Ground-state energy of a 3:2 mixture of parallel dipoles with Z = 1 and 2 in 2 dimensions

Classical parallel dipoles of the species P and Q, with moments Z = 1 and 2, fill a plane in the proportions 3:2. The pair energy is Z_i Z_j/r³. The dipoles are normal to the plane, and there is one per unit area on average. Bound E₀, the infimum of the energy per formula unit P₃Q₂ over all periodic arrangements, with any cell.

Bounds are rounded outwards (lower ones down, upper ones up). Gaps and other differences come from the printed bounds.

Write 1/r³ = (2/√π) ∫ √τ exp(−τr²) dτ. Each Gaussian is nonnegative and so is its transform, so it contributes at least the larger of 0 and ½[(49/5)π/τ − 11], from the mean density and ΣZ² = 11. They cross at τ = (49/55)π. Integrating gives Onsager's smearing bound, E₀ ≥ (4π/3) × 11 × (49/55)^(3/2) ≥ 38.74.

A crystal with the energy ε per particle at density 1 has ερ^(3/2) at density ρ. Coexisting crystals at equal pressure then have the mean energy ⟨ε^(2/5)⟩^(5/2), so the table gives ε^(2/5). It has the pure crystals and the best compounds tried (overall or for this composition), whose free parameters are tuned within a range.
formula | structure type | if unmixed | change | value, at most
P | triangular | – | – | 1.816362
Q | triangular | – | – | 3.162470
PQ | alternating rows (b/a = 1.49) | 2.489416 | 0.00078 | 2.490192
PQ₂ | double rows (b/a = 4.65) | 2.713767 | 0.00025 | 2.714020
PQ₂ | centred honeycomb | 2.713767 | 0.00092 | 2.714685
P₂Q | centred honeycomb | 2.265065 | −0.0030 | 2.262053
The lowest combination with the right composition is (1/2) Q + (3/2) P₂Q, with E ≤ 42.424. Here P₂Q is p6mm with a = 1.825, Q at (0, 0), P at (1/3, 2/3).

More generally, replace each pair energy by a smooth h_ij(r) that is no larger. If the matrix of Fourier transforms ĥ_ij(k) is positive semidefinite, the sum of h over all pairs and self-pairs is a sum of squares over k, so keeping k = 0 alone gives E₀ ≥ [Σ n_i n_j ĥ_ij(0)/5 − Σ n_i h_ii(0)]/2, where n = 3, 2. A semidefinite program takes h_ij as a Gaussian-smoothed pair energy plus a polynomial in r² times a Gaussian, and interval arithmetic verifies it. Its dual is the relaxed optimum, a set of neighbour shells (uncertified, and counted only above 0.02 neighbours) that no crystal need have. The table has the nearest shell of each kind of pair. Gaps are relative to the size of the upper bound.
method | P around P | Q around P | Q around Q | lower bound | gap | seconds (per Gaussian width)
Gaussians | – | – | – | 38.74 | 8.7% | –
degree 3 | 1.42 at 0.96 | 4.6 at 1.11 | – | 42.088 | 0.79% | 0.3
degree 7 | 1.83 at 0.97 | 3.7 at 1.09 | 1.26 at 1.24 | 42.250 | 0.41% | 0.4
degree 15 | 1.85 at 0.97 | 3.67 at 1.09 | 1.21 at 1.23 | 42.261 | 0.38% | 0.9
degree 25 | 1.85 at 0.97 | 3.67 at 1.09 | 1.21 at 1.23 | 42.261 | 0.38% | 2.4
So 42.261 ≤ E₀ ≤ 42.424. For comparison, Q has 6 Q around Q at 1.25; P₂Q has 3 P around P at 1.05, 3 Q around P at 1.05 and 6 Q around Q at 1.83.

Do the species mix? For one species with Z = 1 at density 1, the same method proves an energy ε of at least 4.4463725 per particle. By scaling, a fully separated state, whatever its crystals, has E ≥ 5[Σ n (Z²ε)^(2/5)/5]^(5/2) ≥ 42.545, and the pure crystals above give E ≤ 42.546. The combination above is lower, so mixing saves between 0.121 and 0.285 per formula unit.